The lowest band of a two-dimensional electron in a reversing magnetic field

H = −∂²/∂x² + (−i∂/∂y − A(x))² + V(x) acts in the continuum plane. The field B = A′ is −1 for x < 0, 0 for 0 < x < 0.5, −0.5 for 0.5 < x < 2 and 1 for x > 2, and A(0) = 0. V is 0.5 for 0 < x < 0.5, and otherwise 0. Enclose E, the bottom of the spectrum.

Bounds are rounded outwards (lower ones down, upper ones up), and the least values of G and the parabolas' minima are rounded down. Gaps come from the printed numbers.

Here A = −x, 0, −½x + 0.25 and x − 2.75 in turn. For ψ = e^(iky)f(x), the potential for f is (A − k)² + V, with lowest level E(k). The commutator of the two velocities gives H ≥ B + V ≥ −1. Dropping the field altogether gives 0.

From above, take f = 27 + 12x − 4x² on −1.5 < x < 4.5, and 0 elsewhere.
x | ∫f² | ∫f′² | ∫Af² | ∫A²f²
−1.5 to 0 | 4293/10 | 504 | 7047/40 | 31347/280
0 to 0.5 | 4411/10 | 152/3 | 0 | 0
0.5 to 2 | 18393/10 | 24 | −56727/80 | 399267/1120
2 to 4.5 | 2875/2 | 1720/3 | −125/12 | 264625/672
The best k is ⟨A⟩ ≈ −0.1310, with energy 0.2778 + 0.2079 − 0.0172 + 0.0532 (the last from V), so E ≤ 0.522.

At k = −0.2, for any continuous F, expanding ∫(f′ + Ff)² ≥ 0 bounds E(k) by the least of G = F′ − F² + (A + 0.2)² + V.
x | F | G | least
below −0.5 | −0.54 + 0.8x | 0.5484 + 0.464x + 0.36x² | 0.398
−0.5 to −0.25 | −0.54 + 0.8x | 0.5484 + 0.464x + 0.36x² | 0.406
−0.25 to 0 | −0.55 + 0.76x | 0.4975 + 0.436x + 0.4224x² | 0.414
0 to 0.25 | −0.55 + 0.16x | 0.3975 + 0.176x − 0.0256x² | 0.397
0.25 to 0.5 | −0.54 + 0.12x | 0.3684 + 0.1296x − 0.0144x² | 0.399
0.5 to 0.75 | −0.78 + 0.6x | 0.1941 + 0.486x − 0.11x² | 0.409
0.75 to 1 | −0.72 + 0.52x | 0.2041 + 0.2988x − 0.0204x² | 0.416
1 to 1.25 | −0.64 + 0.44x | 0.2329 + 0.1132x + 0.0564x² | 0.402
1.25 to 1.5 | −0.59 + 0.4x | 0.2544 + 0.022x + 0.09x² | 0.422
1.5 to 1.75 | −0.47 + 0.32x | 0.3016 − 0.1492x + 0.1476x² | 0.409
1.75 to 2 | −0.33 + 0.24x | 0.3336 − 0.2916x + 0.1924x² | 0.412
2 to 2.25 | −0.57 + 0.36x | 6.5376 − 4.6896x + 0.8704x² | 0.392
2.25 to 2.5 | −1.02 + 0.56x | 6.0221 − 3.9576x + 0.6864x² | 0.418
2.5 to 2.75 | −1.32 + 0.68x | 5.4401 − 3.3048x + 0.5376x² | 0.417
2.75 to 3 | −1.54 + 0.76x | 4.8909 − 2.7592x + 0.4224x² | 0.414
3 to 3.25 | −1.66 + 0.8x | 4.5469 − 2.444x + 0.36x² | 0.406
3.25 to 3.5 | −1.66 + 0.8x | 4.5469 − 2.444x + 0.36x² | 0.398
above 3.5 | −2.01 + 0.9x | 3.3624 − 1.482x + 0.19x² | 0.472
So E(−0.2) ≥ 0.392, against an uncertified estimate of 0.456.

Outside −3.25 ≤ k ≤ 2.5, |A − k| ≥ 2.5 for 0 ≤ x ≤ 2. Any zero of A − k then has 2.5 magnetic lengths of uniform field on each side. Cut out with Neumann ends, that oscillator starts above 0.98|B|, and the potential is higher everywhere else, so E(k) ≥ 0.98. In between, E(k) − k² is a minimum of functions linear in k, so it's concave and lies above its chords. Fine step potentials bound E(k) at each node:
k | E(k) ≥ | parabola below E back to the last node (rounded) | its minimum
−3.25 | 8.693 | – | –
−0.6 | 0.583 | k² + 0.7896k + 0.6968 | 0.583 at −0.6
−0.2 | 0.455 | k² + 0.4800k + 0.5110 | 0.453 at −0.24
0 | 0.479 | k² + 0.3200k + 0.4790 | 0.453 at −0.16
0.3 | 0.599 | k² + 0.1000k + 0.4790 | 0.479 at 0
1.1 | 0.948 | k² − 0.9638k + 0.7981 | 0.565 at 0.48
2.5 | 0.999 | k² − 3.5636k + 3.6579 | 0.483 at 1.78
The weakest stretch, −0.6 to −0.2, gives E ≥ 0.453.

Finite elements at k = −0.189 give E ≤ 0.455833. Adding nodes where the bound is weakest, with each E(k) bounded to five places:
nodes | weakest k | lower | gap/max abs(B) | seconds
2 | 0.29 | −3.9 | 4.4 | 0.9
4 | −0.36 | 0.34 | 0.12 | 2
7 | −0.24 | 0.4542 | 0.0016 | 2
10 | −0.19 | 0.455776 | 5.7e-5 | 3
With 10 nodes, the parabolas stay above the unrounded upper bound outside [−0.2, −0.16], so any minimizing k lies there.

At k = −0.189, ⟨x⟩ ≈ 1.47, ⟨(A − k)²⟩ ≈ 0.168 and E″ ≈ 1.4, and the regions hold 0.08543, 0.09843, 0.50013 and 0.31601 of the state (uncertified). The band dips at least 0.544 below the bulk Landau level 1.